Spectral gap of a quantum graph with twelve vertices and twelve wires

The wires are EG, GK, HL of length 1; AB, AD, CF, EH, FI of length 2; AC, CE of length 3; FJ, GH of length 4. The Hamiltonian is −d²/dx², with ψ continuous and outgoing slopes that add up to zero at each vertex, so λ₁ = 0. Bound the gap λ₂. How far does it rise when two vertices are merged?

Bounds are rounded outwards (lower ones down, upper ones up). Percentages and ratios come from the printed bounds.

Cutting AB, AC, AD, CE, CF, FI, FJ, GK or HL disconnects the graph, so rearrangement compares it only with an interval of the same length 27 (Nicaise): λ₂ ≥ π²/729 ≥ 0.0135.

From above, take ψ linear on each wire, with A = −8, B = −8, C = −3, D = −8, E = 9, F = −7, G = 11, H = 12, I = −8, J = −10, K = 11, L = 12.

wire | ℓ | ∫ψ′² | ∫ψ | ∫ψ²
AB | 2 | 0 | −16 | 128
AC | 3 | 25/3 | −33/2 | 97
AD | 2 | 0 | −16 | 128
CE | 3 | 48 | 9 | 63
CF | 2 | 8 | −10 | 158/3
EG | 1 | 4 | 10 | 301/3
EH | 2 | 9/2 | 21 | 222
FI | 2 | 1/2 | −15 | 338/3
FJ | 4 | 9/4 | −34 | 292
GH | 4 | 1/4 | 46 | 1588/3
GK | 1 | 0 | 11 | 121
HL | 1 | 0 | 12 | 144
all | 27 | 455/6 | 3/2 | 1990

With its mean removed, λ₂ ≤ (455/6)/(1990 − (3/2)²/27) = 910/23879 ≤ 0.03811.

On all such functions, ∫ψ′² − 0.036∫ψ² has the diagonal (1.249, 0.476, 1.071, 0.476, 1.761, 1.154, 2.178, 1.666, 0.476, 0.202, 0.988, 0.988) and the off-diagonals −1.006 for ℓ = 1, −0.512 for ℓ = 2, −0.3513 for ℓ = 3 and −0.274 for ℓ = 4. Of its pivots 1.25, 0.266, 0.894, 0.027, 1.24, −0.426, 2.26, 1.66, 0.722, 0.248, 0.290, 0.023, one is negative, so these functions' gap exceeds 0.036. The rest of a general ψ vanishes at the vertices, adds its energy without a cross term, and costs at least π²/16. By Cauchy–Schwarz, 1/λ₂ ≤ 1/0.036 + 16/π², so λ₂ ≥ 0.03401. Dividing the wires into equal elements, the same two arguments give:

length | nodes | lower | upper | width/upper | time
1 | 27 | 0.03671 | 0.03686 | 0.41% | 3 ms
1/2 | 54 | 0.036732 | 0.036768 | 0.098% | 5 ms
1/4 | 108 | 0.0367374 | 0.0367460 | 0.023% | 10 ms
1/8 | 216 | 0.0367385 | 0.0367408 | 0.0063% | 40 ms

On a wire of length ℓ, a solution of energy k² is fixed by its end values, which allows an exact count. The number of levels below k² is Σ⌊kℓ/π⌋ plus the number of negative Gaussian pivots of the vertex matrix with diagonal Σ cot kℓ and off-diagonals −1/sin kℓ.

Here every kℓ is below π, so only the pivots count.

k | pivots, A to L | count
0.19167 | 6.50, 1.38, 4.63, 0.106, 5.71, −5.79, 10.2, 7.99, 2.98, 1.16, 1.48, 0.00012 | 1
0.19168 | 6.50, 1.38, 4.63, 0.106, 5.70, −5.80, 10.2, 7.99, 2.98, 1.16, 1.47, −0.00017 | 2

The count alone gives 0.0367373 ≤ λ₂ ≤ 0.0367413, and its lower bound is 2.7 times the first one. The elements' best lower and upper bounds are sharper, so in all 0.0367385 ≤ λ₂ ≤ 0.0367408.

Merging is one constraint, so the new gap lies between λ₂ and λ₃. The same count gives λ₃ ≤ 0.05948, and is repeated for eight of the 66 pairs, starting where the trial ψ differs most.

merged | trial ψ at its vertices | new λ₂ ≥ | new λ₂ ≤ | change of midpoint
H with J | 12, −10 | 0.051448 | 0.051450 | +40%
D with L | −8, 12 | 0.049272 | 0.049273 | +34%
E with J | 9, −10 | 0.049541 | 0.049542 | +35%
D with E | −8, 9 | 0.047712 | 0.047713 | +30%
A with C | −8, −3 | 0.038520 | 0.038522 | +4.8%
B with J | −8, −10 | 0.036815 | 0.036816 | +0.21%
G with H | 11, 12 | 0.037092 | 0.037093 | +0.96%
D with I | −8, −8 | 0.036741 | 0.036742 | +0.005%

Among these, the largest rise is 40%, for H with J.